Bose–Hubbard model on the square brush at filling 1

Each site of the infinite square brush (a square lattice of A sites, each with one B site hanging from it) holds any number of bosons, n = b†b. An A site (1/2 of all) has 4 square bonds and 1 pendant bond, and a B site has 1 pendant bond.
H = −Σ_square K_ij − ½ Σ_pendant K_ij + Σ u_i, with K_ij = b_i†b_j + h.c. and u = n(n − 1), to which B sites add 2n.
Bound e, the lowest energy per site at mean density ⟨n⟩ = 1.

Bounds and percentage ranges are rounded outwards (lower ends down, upper ends up). Gaps and other percentages come from the printed numbers.

Anderson's bound writes H as a sum of overlapping cluster Hamiltonians h, each at least its lowest level. A chemical potential handles the density: replacing u by v = u + 0.7n shifts e by 0.7. Each h conserves N = Σ n, so small N can be diagonalized (levels at or near the minimum are rounded down, to certified floors). For the tail of large N, h is bounded by a sum of one-site floors, since ±K_ij ≤ n_i + n_j.
A square bond has h = −K₁₂ + (2/9)(v₁ + v₂). On |1, 1⟩, |2, 0⟩ (symmetrized) it is [14/45, −2; −2, 34/45]. For N = 0…6 the lowest levels are 0, −0.844, −1.479, −1.9, −2.1048, −2.093, −1.863. For whole n the floor is (2/9)n² − (16/15)n ≥ 0.6n − 28/9 on each end, so h ≥ 0.6N − 56/9, which is at least −2.0223 from N = 7 on.
A pendant bond, from A to B, has h = −½K₁₂ + (1/9)v₁ + v₂. On |0, 2⟩, |1, 1⟩, |2, 0⟩ it is [7.4, −½√2, 0; −½√2, 25/9, −½√2; 0, −½√2, 17/45]. For N = 0…4 the lowest levels are 0, −0.0144, 0.18, 0.581, 1.186. For whole n the floor is (1/9)n² − (8/15)n ≥ 0.6n − 26/9 on A and n² + 1.2n ≥ 0.6n on B, so h ≥ 0.6N − 26/9, which is at least 0.1111 from N = 5 on.
So e ≥ −0.7 − 2.1048 + 1/2 × (−0.0144) ≥ −2.812.

For the star of bonds around an A site, let h be 0.6u + 0.13n at the centre, plus the mean of 0.4u + 0.65n − 2K over its 4 square neighbours, plus u + 0.78n − 0.5K for its pendant neighbour. For N = 0…13 the lowest levels are 0, −0.889, −1.532, −2.037, −2.441, −2.762, −3.01, −3.192, −3.31, −3.3689, −3.3698, −3.314, −3.204, −3.04, and none is below −2.822 from there to N = 20. For whole n the floor is 0.6n² − 2.97n ≥ 0.4n − 4.71 on the centre, 0.1n² − 0.4375n ≥ 0.4n − 1.75 on each of 4 tips and n² + 1.28n ≥ 0.4n on one tip, so h ≥ 0.4N − 11.71, which is at least −3.31 from N = 21 on. The stars add up to H with u replaced by u + 0.78n, so e ≥ −0.78 + 1/2 × (−3.3698) ≥ −2.465.

Trial states bound e from above. The best Gutzwiller product of one-site states that was found has probabilities P(0), P(1), … ≈ 0.073, 0.286, 0.361, 0.206, 0.062, 0.011, 0.001, <0.001, … with |⟨b⟩| = 1.37 on A, and 0.938, 0.061, 0.001, <0.001, … with |⟨b⟩| = 0.25 on B. From its unrounded amplitudes, on-site energy 1.546 and hopping −3.899 give e ≤ −2.353. Products of clusters of 2 and 1 sites, holding 1/4 of the square bonds, give −2.359. Those of 4 and 1 sites, holding 1/2 of the square bonds, give −2.365.

In the table, a cluster's bonds first have equal weights within a class, each with its share of its ends. Then each u, n and bond gets its own weight. The chemical potential is optimized for every entry. Sectors up to the listed N (lower for a row's smaller clusters) are certified one by one, on symmetric states, which hold the lowest level by Perron–Frobenius. An asterisk means that the tail's floor is reached, so a higher N could do better. Gaps from the reweighted bounds to −2.365 are relative to T = 3.90, the size of the hopping energy in the cluster product.
clusters | sites | N ≤ | states in the largest sector | e ≥ (equal) | e ≥ (reweighted) | gap | seconds
bonds | 2, 2 | 24 | 25 | −2.810 | −2.659* | 7.5% | 0.2
4-rings + pendant bonds | 4, 2 | 30 | 752 | −2.670 | −2.516* | 3.9% | 1
stars | 6 | 21 | 4801 | −2.474 | −2.465 | 2.6% | 1
two 4-rings on one bond + pendant bonds | 6, 2 | 26 | 42784 | −2.633 | −2.482* | 3.0% | 15

Once averaged over the lattice's symmetries, a state has the same ⟨n⟩, ⟨u⟩ and ⟨K⟩ throughout each class, and reweighting exploits that. The optimum of the equally weighted stars has these uncertified averages:
part | averages | its best share of the class's u or K
α: 1 A site of degree 5 | ⟨n⟩ = 1.88, ⟨u⟩ = 2.67 | 0.60
β: 4 A sites of degree 1 | ⟨n⟩ = 2.02, ⟨u⟩ = 3.02 | 0.40
γ: 1 B site of degree 1 | ⟨n⟩ = 0.06, ⟨u⟩ = 0.12 | 1.00
4 square bonds α–β | ⟨K⟩ = 3.78 | 1.00
1 pendant bond α–γ | ⟨K⟩ = 0.67 | 1.00
After reweighting, ⟨u⟩ = 2.83 on A sites, ⟨u⟩ = 0.12 on B sites, ⟨K⟩ = 3.77 on square bonds and ⟨K⟩ = 0.66 on pendant bonds. Leaving the weights of n or of u unoptimized gives −2.468 or −2.466. With all weights free, also making equivalent sites agree on every P(n) up to n = 4 adds nothing visible. At the reweighted optimum (−2.465) the 6-site cluster has N = 9 and 10 with weights 0.23 and 0.77. Thus −2.465 ≤ e ≤ −2.365, and the Gutzwiller bound is too high by 0.30% to 2.9% of T.

With the hopping scaled by s, using reweighted stars:
s | e ≥ | Gutzwiller e ≤ | its largest |⟨b⟩|
1/4 | 0.356 | 0.416 | 1.20
1/2 | −0.532 | −0.449 | 1.31
3/4 | −1.487 | −1.387 | 1.35
5/4 | −3.455 | −3.334 | 1.38
3/2 | −4.451 | −4.323 | 1.38
2 | −6.455 | −6.317 | 1.39
As e is concave in s, the true hopping energy at s = 1 is at least (−6.455 + 2.365)/1 = −4.09 and at most (−2.365 + 0.532)/0.5 = −3.666.